Spectral gap of a quantum graph with nine vertices and 13 wires

The wires are AH, CF, DE, FG, GI of length 1; AD, BC, BE, CD, DG of length 2; AB, EH of length 3; FH of length 4. The Hamiltonian is −d²/dx², with ψ continuous and outgoing slopes that add up to zero at each vertex, so λ₁ = 0. Bound the gap λ₂. Does deleting a wire raise it or lower it?

Bounds are rounded outwards (lower ones down, upper ones up). Percentages and ratios come from the printed bounds.

Cutting GI disconnects the graph, so rearrangement compares it only with an interval of the same length 25 (Nicaise): λ₂ ≥ π²/625 ≥ 0.0157.

From above, take ψ linear on each wire, with A = −5, B = −3, C = 4, D = 1, E = −3, F = 7, G = 9, H = −5, I = 10.

wire | ℓ | ∫ψ′² | ∫ψ | ∫ψ²
AB | 3 | 4/3 | −12 | 49
AD | 2 | 18 | −4 | 14
AH | 1 | 0 | −5 | 25
BC | 2 | 49/2 | 1 | 26/3
BE | 2 | 0 | −6 | 18
CD | 2 | 9/2 | 5 | 14
CF | 1 | 9 | 11/2 | 31
DE | 1 | 16 | −1 | 7/3
DG | 2 | 32 | 10 | 182/3
EH | 3 | 4/3 | −12 | 49
FG | 1 | 4 | 8 | 193/3
FH | 4 | 36 | 4 | 52
GI | 1 | 1 | 19/2 | 271/3
all | 25 | 443/3 | 3 | 1435/3

With its mean removed, λ₂ ≤ (443/3)/(1435/3 − 3²/25) = 11075/35848 ≤ 0.3090.

On all such functions, ∫ψ′² − 0.3∫ψ² has the diagonal (1.233, 0.6333, 1.5, 1.8, 1.233, 1.65, 2.1, 0.7833, 0.9) and the off-diagonals −1.05 for ℓ = 1, −0.6 for ℓ = 2, −0.4833 for ℓ = 3 and −0.45 for ℓ = 4. Of its pivots 1.23, 0.444, 0.689, 0.161, −37.7, 1.31, 1.55, 0.738, 0.034, one is negative, so these functions' gap exceeds 0.3. The rest of a general ψ vanishes at the vertices, adds its energy without a cross term, and costs at least π²/16. By Cauchy–Schwarz, 1/λ₂ ≤ 1/0.3 + 16/π², so λ₂ ≥ 0.2018. Dividing the wires into equal elements, the same two arguments give:

length | nodes | lower | upper | width/upper | time
1 | 21 | 0.2775 | 0.2856 | 2.8% | 1 ms
1/2 | 46 | 0.2786 | 0.2807 | 0.75% | 3 ms
1/4 | 96 | 0.27894 | 0.27944 | 0.18% | 6 ms
1/8 | 196 | 0.27900 | 0.27914 | 0.050% | 20 ms

On a wire of length ℓ, a solution of energy k² is fixed by its end values, which allows an exact count. The number of levels below k² is Σ⌊kℓ/π⌋ plus the number of negative Gaussian pivots of the vertex matrix with diagonal Σ cot kℓ and off-diagonals −1/sin kℓ.

Here every kℓ is below π, so only the pivots count.

k | pivots, A to I | count
0.52823 | 2.26, 0.675, 0.888, −2.11, 21.1, 2.09, 2.61, 1.20, 4.1×10⁻⁵ | 1
0.52824 | 2.26, 0.675, 0.888, −2.12, 21.1, 2.09, 2.61, 1.20, −7.2×10⁻⁵ | 2

The count alone gives 0.279026 ≤ λ₂ ≤ 0.279038, and its lower bound is 18 times the first one.

Deleting a wire removes both a connection and some length. The same count is repeated for each wire that lies on a loop.

deleted | trial ψ at its vertices | new λ₂ ≥ | new λ₂ ≤ | change of midpoint
FH | 7, −5 | 0.23255 | 0.23256 | −17%
DG | 1, 9 | 0.20234 | 0.20235 | −27%
BC | −3, 4 | 0.19520 | 0.19521 | −30%
AD | −5, 1 | 0.22142 | 0.22143 | −21%
DE | 1, −3 | 0.18926 | 0.18928 | −32%
CD | 4, 1 | 0.26729 | 0.26730 | −4.2%
CF | 4, 7 | 0.17278 | 0.17279 | −38%
AB | −5, −3 | 0.27982 | 0.27983 | +0.28%
EH | −3, −5 | 0.28871 | 0.28872 | +3.5%
FG | 7, 9 | 0.20058 | 0.20059 | −28%
AH | −5, −5 | 0.18389 | 0.18390 | −34%
BE | −3, −3 | 0.28778 | 0.28779 | +3.1%

Among these, the largest rise is 3.5%, for EH, and the largest fall is 38%, for CF.